Concavity in a coupling for atoms coupled to cavities on a square pyramid

The bonds ⟨ij⟩ are 1–2, 1–4, 1–5, 2–3, 2–5, 3–4, 3–5, 4–5. N bosonic excitations hop by −Σ t(bᵢ†bⱼ + bⱼ†bᵢ). On sites 1, 2, 3 and 4 a two-level atom holds at most one, at energy δ, and elsewhere a cavity holds any number, at energy 0. Bound the lowest eigenvalue E(δ) over the whole range given, and at its midpoint the ground-state mean O of dH/dδ, which is the number of excited atoms.
  (a) N = 2; t = 2; −6 ≤ δ ≤ 0
  (b) N = 2; t = 1; −7 ≤ δ ≤ −5
  (c) N = 2; t = 1; −1 ≤ δ ≤ 3
  (d) N = 2; t = 2; −1 ≤ δ ≤ 3

Bounds are rounded outwards (lower ones down, upper ones up). Percentages come from the rounded numbers as printed.

(a) Use the symmetric wavefunction ψ of the N positions, labelled by the sites' occupations. A hop from a site with n bosons then carries a factor n. No off-diagonal element is positive, so by Perron–Frobenius some ground state is nonnegative and has every symmetry. Up to the site permutations (1 2 3 4) and (1 3), the amplitudes (with their weights) are ψ₁ on 11000 (8), ψ₂ on 10100 (4), ψ₃ on 10001 (8), ψ₄ on 00002 (1). The weight w counts the configurations that share an amplitude, times N!/Π nᵢ!. H is symmetric for the squared norm Σ wψ², and ⟨H⟩ = Σ wψ(Hψ)/Σ wψ². On the amplitudes, H acts as
  (Hψ)₁ = 2δψ₁ − 4ψ₂ − 4ψ₃
  (Hψ)₂ = −8ψ₁ + 2δψ₂ − 4ψ₃
  (Hψ)₃ = −4ψ₁ − 2ψ₂ + (−4 + δ)ψ₃ − 2ψ₄
  (Hψ)₄ = −16ψ₃

For any positive ψ, the lowest level is a weighted average of the entry-by-entry ratios Hψ/ψ, as the overlap of ψ with that nonnegative ground state shows. So the least ratio is a lower bound (Barta). Barta's bound at the two ends:
  at δ = −6, ψ = (34, 45, 26, 21) gives Hψ = (−692, −916, −528, −416) and E ≥ −916/45 ≥ −20.36
  at δ = 0, ψ = (19, 24, 29, 42) gives Hψ = (−212, −268, −324, −464) and E ≥ −324/29 ≥ −11.18
A minimum of linear functions is concave, so in between E lies above the chord through these bounds: E ≥ −11.18 + 1.53δ.

The trial state (11, 14, 11, 12) gives
  E ≤ [−8800 − 7392 − 12320 − 2112 + (1936 + 1568 + 968)δ]/(968 + 784 + 968 + 144) = (−30624 + 4472δ)/2864,
so −15.770 ≤ E(−3) ≤ −15.37. The midpoint's ground state is a trial state at both ends, so E(midpoint ± s) ≤ E(midpoint) ± sO. Thus (−11.18 + 15.37)/3 ≤ O ≤ (−15.37 + 20.36)/3, or 1.396 ≤ O ≤ 1.664. Numerically (uncertified) E(−3) ≈ −15.383 and O ≈ 1.549, so the range is 17% of |O|.

(b) Now
  (Hψ)₁ = 2δψ₁ − 2ψ₂ − 2ψ₃
  (Hψ)₂ = −4ψ₁ + 2δψ₂ − 2ψ₃
  (Hψ)₃ = −2ψ₁ − ψ₂ + (−2 + δ)ψ₃ − ψ₄
  (Hψ)₄ = −8ψ₃

Barta's bound at the two ends:
  at δ = −7, ψ = (36, 49, 15, 7) gives Hψ = (−632, −860, −263, −120) and E ≥ −158/9 ≥ −17.56
  at δ = −5, ψ = (35, 47, 19, 12) gives Hψ = (−482, −648, −262, −152) and E ≥ −262/19 ≥ −13.79
The chord gives E ≥ −4.365 + 1.885δ.

The trial state (9, 12, 4, 2) gives
  E ≤ [−2304 − 2112 − 1280 − 64 + (1296 + 1152 + 128)δ]/(648 + 576 + 128 + 4) = (−5760 + 2576δ)/1356,
so −15.675 ≤ E(−6) ≤ −15.64. The ends then give (−13.79 + 15.64) ≤ O ≤ (−15.64 + 17.56), or 1.850 ≤ O ≤ 1.920. Numerically E(−6) ≈ −15.648 and O ≈ 1.890, so the range is 3.7% of |O|.

(c) Now
  (Hψ)₁ = 2δψ₁ − 2ψ₂ − 2ψ₃
  (Hψ)₂ = −4ψ₁ + 2δψ₂ − 2ψ₃
  (Hψ)₃ = −2ψ₁ − ψ₂ + (−2 + δ)ψ₃ − ψ₄
  (Hψ)₄ = −8ψ₃

Barta's bound at the two ends:
  at δ = −1, ψ = (28, 36, 33, 38) gives Hψ = (−194, −250, −229, −264) and E ≥ −132/19 ≥ −6.95
  at δ = 3, ψ = (5, 6, 16, 45) gives Hψ = (−14, −16, −45, −128) and E ≥ −128/45 ≥ −2.85
The chord gives E ≥ −5.925 + 1.025δ.

The trial state (4, 5, 8, 14) gives
  E ≤ [−832 − 640 − 2752 − 896 + (256 + 200 + 512)δ]/(128 + 100 + 512 + 196) = (−5120 + 968δ)/936,
so −4.900 ≤ E(1) ≤ −4.43. The ends then give (−2.85 + 4.43)/2 ≤ O ≤ (−4.43 + 6.95)/2, or 0.790 ≤ O ≤ 1.260. Numerically E(1) ≈ −4.437 and O ≈ 1.023, so the range is 46% of |O|.

(d) Now
  (Hψ)₁ = 2δψ₁ − 4ψ₂ − 4ψ₃
  (Hψ)₂ = −8ψ₁ + 2δψ₂ − 4ψ₃
  (Hψ)₃ = −4ψ₁ − 2ψ₂ + (−4 + δ)ψ₃ − 2ψ₄
  (Hψ)₄ = −16ψ₃

Barta's bound at the two ends:
  at δ = −1, ψ = (29, 37, 39, 50) gives Hψ = (−362, −462, −485, −624) and E ≥ −462/37 ≥ −12.49
  at δ = 3, ψ = (13, 16, 29, 59) gives Hψ = (−102, −124, −231, −464) and E ≥ −231/29 ≥ −7.97
The chord gives E ≥ −11.36 + 1.13δ.

The trial state (4, 5, 7, 11) gives
  E ≤ [−1536 − 1200 − 4256 − 1232 + (256 + 200 + 392)δ]/(128 + 100 + 392 + 121) = (−8224 + 848δ)/741,
so −10.230 ≤ E(1) ≤ −9.95. The ends then give (−7.97 + 9.95)/2 ≤ O ≤ (−9.95 + 12.49)/2, or 0.990 ≤ O ≤ 1.270. Numerically E(1) ≈ −9.955 and O ≈ 1.140, so the range is 25% of |O|.